Proving Temple's hypothesis for ¹A₁, ³A₁ and ³B₂ in BeH₃⁵⁺ (triangle with a tail, R = 1.25 bohr)

Two electrons move in the continuum around fixed nuclei: H(1), H(2) and H(3) form an equilateral triangle of side R, and Be is a distance R beyond H(3), on the line from the triangle's centre, where R = 1.25. In atomic units Ĥ = h₁ + h₂ + 1/r₁₂, with h = −∇²/2 − 1/r_H(1) − 1/r_H(2) − 1/r_H(3) − 4/r_Be. Energies omit the nuclear repulsion, 3·1/1.25 + 4/1.25 + 2·4/2.415 ≈ 8.913. The point group is C2v, with H(1) at (0, 0.63, −1.49), H(2) at (0, −0.63, −1.49), H(3) at (0, 0, −0.40) and Be at (0, 0, 0.85). In each of the sectors ¹A₁ (totally symmetric), ³A₁ and ³B₂ (transforming like y), the levels are E₀ ≤ E₁ ≤ …, with each multiplet counted once. How much repulsion must a bound on E₁ keep for Temple's inequality to bound E₀?

Bounds are rounded outwards (lower ones and ρ down, upper ones up). Gaps and widths come from the printed numbers, and the gaps are rounded up.

For a normalized ψ of K symmetrized correlated Gaussians, λ = ⟨Ĥ⟩ is an upper bound and r = (Ĥ − λ)ψ is the residual. If λ < ρ ≤ E₁, then (Ĥ − E₀)(Ĥ − ρ) ≥ 0, which gives Temple's E₀ ≥ λ − ‖r‖²/(ρ − λ). Even with half its kinetic energy, h is certified to stay above −19.8. So with T the electrons' kinetic energy and any s > 0, Ĥ + c ≥ (T + s)/2 for c = 39.6 + s/2. Dividing the product by Ĥ + c discounts the residual's short wavelengths, and gives the weighted bound E₀ ≥ λ − μ(ρ + c)/(ρ − λ) for a certified μ ≥ 2⟨r|(T + s)⁻¹|r⟩. Both norms are rounded up far enough to cover the rounding of λ.

The states of h below −1.22 are counted by the eigenvalues above 1 of its Birman–Schwinger kernel. Expanding that in 2024 Sturmians, with a bound on the rest, shows that eigenvalue number 28 is at most 0.981, so there are only 27: 12×a₁ + 6×b₂ + 6×b₁ + 3×a₂. Gaussian orbitals |i⟩ approximate those, and 3×b₂ + 2×b₁ + 6×a₁ + a₂ more, marked °, allow for correlation. Bounds on their residuals prove h ≥ Σ eᵢ|i⟩⟨i| − 1.22(1 − P), where P projects on all 39. These are the main ones used below, with their radius about the centre of charge, their mean inverse distance from each kind of centre (which shows where they sit) and their e:

orbital | √⟨r²⟩ | ⟨1/r_H(1)⟩ | ⟨1/r_H(3)⟩ | ⟨1/r_Be⟩ | e
1a₁ | 0.934 | 0.42 | 0.81 | 3.99 | −9.639
2a₁ | 1.05 | 0.81 | 1.58 | 0.88 | −4.668
1b₂ | 1.39 | 0.48 | 0.76 | 1.00 | −3.544
3a₁ | 1.6 | 1.01 | 0.87 | 0.73 | −3.349
4a₁ | 1.9 | 0.36 | 0.53 | 1.06 | −3.140
2b₂ | 1.8 | 0.84 | 0.69 | 0.59 | −2.702
5a₁ | 2.2 | 0.50 | 0.79 | 0.57 | −2.304
3b₂ | 2.8 | 0.34 | 0.47 | 0.51 | −1.867
7a₁ | 2.4 | 0.60 | 0.58 | 0.58 | −1.854
4b₂ | 2.4 | 0.58 | 0.50 | 0.52 | −1.750
5b₂ | 3.5 | 0.40 | 0.39 | 0.36 | −1.467
13a₁° | 1.8 | 0.45 | 0.75 | 2.00 | −0.917
8b₂° | 2.1 | 1.27 | 0.70 | 0.78 | −0.735
9b₂° | 2.0 | 0.67 | 0.72 | 1.45 | −0.327
18a₁° | 1.2 | 0.59 | 1.46 | 2.88 | 1.271

Without repulsion a configuration has its bare energy, the sum of its e. A state with an electron outside P is only known to lie above −9.639 − 1.22 = −10.859, a ceiling on every bound from these orbitals. Bazley's projection restores part of the repulsion: by Cauchy–Schwarz, 1/r₁₂ is at least the operator that is (Q r₁₂ Q)⁻¹ on a set Q of configurations and 0 elsewhere, so that replacement lowers every level. A bound is set either by an eigenvalue of the matrix inside Q or by something left outside. Q starts from the lowest two configurations. Each later step adds the lowest one outside if that holds the bound down, and otherwise the one that gains most at that step. The first few give a certificate: with their bare energies D on a diagonal and a rounded matrix M ≥ Q r₁₂ Q, completing squares in D + M⁻¹ − x leaves as many negative ones as there are eigenvalues below x. That is done with the exact M⁻¹ and shown rounded, without terms under 0.0005, and rounding M and x can leave it a little below the table's row for the same configurations. The conclusions use each table's last row, and not these short certificates. Each table also shows how far below λ the two bounds on E₀ fall with that ρ, rounded up.

¹A₁ has 18·19/2 (a₁⊗a₁) + 9·10/2 (b₂⊗b₂) + 8·9/2 (b₁⊗b₁) + 4·5/2 (a₂⊗a₂) = 262 configurations. With K = 128 (15 s), λ = −16.9418460, ‖r‖² = 1.22, s = 10, c = 44.6 and μ = 2.49×10⁻⁶.

added to Q | its bare energy | ρ set by | ρ | ρ − λ | Temple gap | weighted gap
nothing |  | 1a₁ 2a₁ | −14.307 | 2.6348460 | 0.464 | 0.0000287
(1a₁)² | −9.639 − 9.639 = −19.278 | 1a₁ 2a₁ | −14.307 | 2.6348460 | 0.464 | 0.0000287
1a₁ 2a₁ | −9.639 − 4.668 = −14.307 | Q's matrix | −13.624 | 3.3178460 | 0.368 | 0.0000233
1a₁ 3a₁ | −9.639 − 3.349 = −12.988 | Q's matrix | −13.587 | 3.3548460 | 0.364 | 0.0000231
1a₁ 13a₁° | −9.639 − 0.917 = −10.556 | Q's matrix | −13.580 | 3.3618460 | 0.363 | 0.0000230
1a₁ 7a₁ | −9.639 − 1.854 = −11.493 | Q's matrix | −13.566 | 3.3758460 | 0.362 | 0.0000229
1a₁ 18a₁° | −9.639 + 1.271 = −8.368 | Q's matrix | −13.561 | 3.3808460 | 0.361 | 0.0000229
all 262 |  | Q's matrix | −13.534 | 3.4078460 | 0.358 | 0.0000227

Dropping the repulsion already gives ρ > λ. For the first three, with x = −13.588:

rows of M | rows of M⁻¹, to four decimals | diagonal of D + M⁻¹ − x
0.550  −0.099  −0.038 | 1.8498  0.1480  0.0726 | −3.8402
−0.099  1.489  −0.512 | 0.1480  0.7479  0.1932 | 0.0289
−0.038  −0.512  2.011 | 0.0726  0.1932  0.5478 | 1.1478

The quadratic form is about −3.840(v₁ − 0.039v₂ − 0.019v₃)² + 1.149(v₃ + 0.171v₂)² + 0.0011v₂². Outside Q nothing is below 1a₁ 4a₁ at −12.779, so E₁ ≥ −13.588, against the table's −13.587.

³A₁ has 18·17/2 (a₁⊗a₁) + 9·8/2 (b₂⊗b₂) + 8·7/2 (b₁⊗b₁) + 4·3/2 (a₂⊗a₂) = 223 configurations. With K = 256 (53 s), λ = −13.582750, ‖r‖² = 0.834, s = 10, c = 44.6 and μ = 4.72×10⁻⁶.

added to Q | its bare energy | ρ set by | ρ | ρ − λ | Temple gap | weighted gap
nothing |  | 1a₁ 3a₁ | −12.988 | 0.594750 | 1.41 | 0.000251
1a₁ 2a₁ | −9.639 − 4.668 = −14.307 | 1a₁ 3a₁ | −12.988 | 0.594750 | 1.41 | 0.000251
1a₁ 3a₁ | −9.639 − 3.349 = −12.988 | 1a₁ 4a₁ | −12.779 | 0.803750 | 1.04 | 0.000187
1a₁ 4a₁ | −9.639 − 3.140 = −12.779 | Q's matrix | −12.443 | 1.139750 | 0.732 | 0.000134
1a₁ 7a₁ | −9.639 − 1.854 = −11.493 | Q's matrix | −12.420 | 1.162750 | 0.718 | 0.000131
1a₁ 13a₁° | −9.639 − 0.917 = −10.556 | Q's matrix | −12.403 | 1.179750 | 0.707 | 0.000129
1a₁ 5a₁ | −9.639 − 2.304 = −11.943 | Q's matrix | −12.398 | 1.184750 | 0.704 | 0.000129
all 223 |  | Q's matrix | −12.372 | 1.210750 | 0.689 | 0.000126

Dropping the repulsion already gives ρ > λ. For the first three, with x = −12.445:

rows of M | rows of M⁻¹, to four decimals | diagonal of D + M⁻¹ − x
1.532  −0.474  0.021 | 0.7032  0.1633  0.0077 | −1.1588
−0.474  2.048  −0.159 | 0.1633  0.5304  0.0559 | −0.0126
0.021  −0.159  1.447 | 0.0077  0.0559  0.6971 | 0.3631

The quadratic form is about −1.159(v₁ − 0.141v₂ − 0.007v₃)² + 0.363(v₃ + 0.157v₂)² + 0.0015v₂². Outside Q nothing is below 1a₁ 5a₁ at −11.943, so E₁ ≥ −12.445, against the table's −12.443.

³B₂ has 18·9 (a₁⊗b₂) + 8·4 (b₁⊗a₂) = 194 configurations. With K = 256 (51 s), λ = −12.364569, ‖r‖² = 1.63, s = 10, c = 44.6 and μ = 1.70×10⁻⁵.

added to Q | its bare energy | ρ set by | ρ | ρ − λ | Temple gap | weighted gap
nothing |  | 1a₁ 2b₂ | −12.341 | 0.023569 | 69.2 | 0.023268
1a₁ 1b₂ | −9.639 − 3.544 = −13.183 | 1a₁ 2b₂ | −12.341 | 0.023569 | 69.2 | 0.023268
1a₁ 2b₂ | −9.639 − 2.702 = −12.341 | Q's matrix | −11.839 | 0.525569 | 3.11 | 0.001060
1a₁ 4b₂ | −9.639 − 1.750 = −11.389 | Q's matrix | −11.828 | 0.536569 | 3.04 | 0.001039
1a₁ 5b₂ | −9.639 − 1.467 = −11.106 | Q's matrix | −11.818 | 0.546569 | 2.99 | 0.001020
1a₁ 9b₂° | −9.639 − 0.327 = −9.966 | Q's matrix | −11.806 | 0.558569 | 2.92 | 0.000999
1a₁ 8b₂° | −9.639 − 0.735 = −10.374 | Q's matrix | −11.801 | 0.563569 | 2.90 | 0.000990
all 194 |  | Q's matrix | −11.786 | 0.578569 | 2.82 | 0.000965

Dropping the repulsion already gives ρ > λ. For the first three, with x = −11.829:

rows of M | rows of M⁻¹, to four decimals | diagonal of D + M⁻¹ − x
1.345  −0.344  −0.097 | 0.7811  0.1323  0.0520 | −0.5729
−0.344  2.189  −0.401 | 0.1323  0.4932  0.0851 | −0.0188
−0.097  −0.401  2.475 | 0.0520  0.0851  0.4199 | 0.8599

The quadratic form is about 0.860(v₃ + 0.061v₁ + 0.099v₂)² − 0.576(v₁ − 0.221v₂)² + 0.0008v₂². Outside Q nothing is below 1a₁ 3b₂ at −11.506, so E₁ ≥ −11.829, against the table's −11.828.

Below, E₀ is enclosed by λ and the smallest gap. Separate Ritz calculations bound E₁ from above. The width of E₀'s enclosure is given relative to the ionization energy (the ion's ground energy, from a separate trial function, less this level's upper bound: −9.638 + 16.941 = 7.303 for ¹A₁, −9.638 + 13.582 = 3.944 for ³A₁, −9.638 + 12.364 = 2.726 for ³B₂).

sector | leading configurations of E₀ → E₁ (uncertified) | E₀ | width | E₁ | E₁ − E₀
¹A₁ | (1a₁)² (98%) → 1a₁ 2a₁ (93%) | [−16.9418687, −16.9418460] | 0.00031% | [−13.534, −13.507] | [3.407, 3.435]
³A₁ | 1a₁ 2a₁ (96%) → 1a₁ 3a₁ (91%) | [−13.582876, −13.582750] | 0.0032% | [−12.372, −12.351] | [1.210, 1.232]
³B₂ | 1a₁ 1b₂ (90%) → 1a₁ 2b₂ (89%) | [−12.365534, −12.364569] | 0.035% | [−11.786, −11.766] | [0.578, 0.600]

The second Ritz value of ψ's Gaussians, −13.480 in ¹A₁, is above E₁ and would be a false ρ. The lowest triplet is ³A₁, as the same methods give ³B₂ ≥ −12.365534, ³B₁ ≥ −12.309 and ³A₂ ≥ −11.219.